Free energy of a mixed-spin Heisenberg cluster on a sawtooth ring of 3 triangles

Quantum spins a, c, e of size 5/2 and b, d, f of size 1/2 have H = ΣJ S·S′ = a·b + a·f + b·c + c·d + d·e + e·f − (a·c + a·e + c·e). With ħ and Boltzmann's constant 1, bound F = −T ln Z at T = 8.

Bounds are rounded outwards (lower ones down, upper ones up), and the gaps between them come from the printed numbers.

There are 6³ × 2³ = 1728 states. With X = S(S + 1) = 35/4 and 3/4, the means mₙ of Hⁿ over them are m₁ = 0, m₂ = ΣJ²XX′/3 = (6×(3/4)×(35/4) + 3×(35/4)²)/3 = 1435/16 and, with four triangles, abc, ace, aef and cde, m₃ = (2/3)ΣΠ(JX) − ΣJ³XX′/6 = (2/3)(−3×3675/64 − 42875/64) − (−3045/16)/6 = −50855/96. Exact integer traces give the next ones as 16731295/768, −79225195/256.

Adding angular momenta, b·(a + c) ≥ −3, −c·(a + e) ≥ −25/2, −a·e ≥ −25/4, f·(a + e) ≥ −3 and d·(c + e) ≥ −3, so H ≥ −111/4. Likewise b·(a + c) ≤ 5/2, −(a·c + a·e + c·e) ≤ 51/4, f·(a + e) ≤ 5/2 and d·(c + e) ≤ 5/2, so H ≤ 81/4.

Z/1728 is the mean over the spectrum of φ(x) = exp(−(1/8)x), whose derivatives alternate in sign. A Gauss, Radau or Lobatto rule replaces the spectrum by a few weighted nodes with the same first K moments. It fixes none, one or both of those two ends as nodes, and the others are the roots of an orthogonal polynomial. By Hermite's remainder it overestimates Z if it has a node at −111/4, and otherwise underestimates it.
K = 2: Radau gives 0.104318 φ(−111/4) + 0.895682 φ(1435/444) ≈ 3.348 + 0.598, so F ≥ −70.620.
   Radau gives 0.82054 φ(−4.4290) + 0.1795 φ(81/4) ≈ 1.4274 + 0.0143, so F ≤ −62.564.
K = 3: Lobatto gives 0.063424 φ(−111/4) + 0.83715 φ(−0.3026) + 0.099425 φ(81/4) ≈ 2.036 + 0.869 + 0.008, so F ≥ −68.192.
   Gauss, from the roots of 1968x² + 11624x − 176505, gives 0.351149 φ(−12.8734) + 0.6489 φ(6.967) ≈ 1.7553 + 0.2716, so F ≤ −65.289.
K = 4: Radau, from the roots of x² − 0.45143x − 69.139, gives 0.02880 φ(−111/4) + 0.45073 φ(−8.0923) + 0.5205 φ(8.544) ≈ 0.9244 + 1.2394 + 0.1789, so F ≥ −66.449.
   Radau, from the roots of x² + 11.35263x − 65.56653, gives 0.2470441 φ(−15.56505) + 0.71096 φ(4.2124) + 0.041994 φ(81/4) ≈ 1.72883 + 0.41992 + 0.00334, so F ≤ −65.769.
K = 5: Lobatto, from the roots of x² + 4.3554x − 67.684, gives 0.0209469 φ(−111/4) + 0.34877 φ(−10.688) + 0.607475 φ(6.3327) + 0.0228124 φ(81/4) ≈ 0.672 + 1.327 + 0.275 + 0.002, so F ≥ −66.218.
   Gauss, from the roots of x³ + 12.559x² − 168.73x − 596.65, gives 0.12034 φ(−19.611) + 0.4965 φ(−3.020) + 0.3832 φ(10.07) ≈ 1.3965 + 0.7242 + 0.1088, so F ≤ −66.051.
K = 6: Radau, from the roots of x³ + 3.537x² − 164.7x + 27.15, gives 0.013196 φ(−111/4) + 0.1995 φ(−14.79) + 0.49568 φ(0.1655) + 0.29167 φ(11.09) ≈ 0.4235 + 1.2672 + 0.4855 + 0.0729, so F ≥ −66.123.
   Radau, from the roots of x³ + 18.7570x² − 98.3620x − 1003.02, gives 0.085677 φ(−21.165) + 0.41611 φ(−5.7844) + 0.4867 φ(8.193) + 0.01150 φ(81/4) ≈ 1.2074 + 0.8575 + 0.1748 + 0.0009, so F ≤ −66.091.

Twenty traces took 1 s. Gaps are relative to −T ln 1728 − F, which is 6.47 at the last row's midpoint.
K | F ≥ | F ≤ | gap
6 | −66.123 | −66.091 | 0.49%
7 | −66.1132 | −66.1078 | 0.083%
8 | −66.11037 | −66.10952 | 0.013%
9 | −66.11014 | −66.11002 | 0.0019%
10 | −66.110083 | −66.110068 | 0.00023%
11 | −66.1100790 | −66.1100774 | 2.5×10⁻⁵%
For the lower bound at K = 6, the bond-by-bond floor −117/4 gives −66.127, and the floor −27.46 from a certified diagonalization gives −66.122.

The susceptibility has χT = tr M²e^(−H/T)/Z, with M = ΣSᶻ. The same rules bound that trace, on the spectrum weighted by M², and it is divided by the opposite bound on Z. The mean of M² over all states is ΣX/3 = 19/2, that of M²H is (2/9)ΣJXX′ = −1015/24, and higher powers of H give 301105/288, −15790075/1152, 157073455/512. With K = 12:
T | F ≥ | F ≤ | χT ≥ | χT ≤
32 | −240.035 | −240.034 | 10.898 | 10.899
16 | −122.378 | −122.377 | 12.354 | 12.355
8 | −66.111 | −66.110 | 14.757 | 14.758
4 | −41.937 | −41.936 | 16.106 | 16.109
2 | −33.11 | −33.08 | 14.77 | 15.10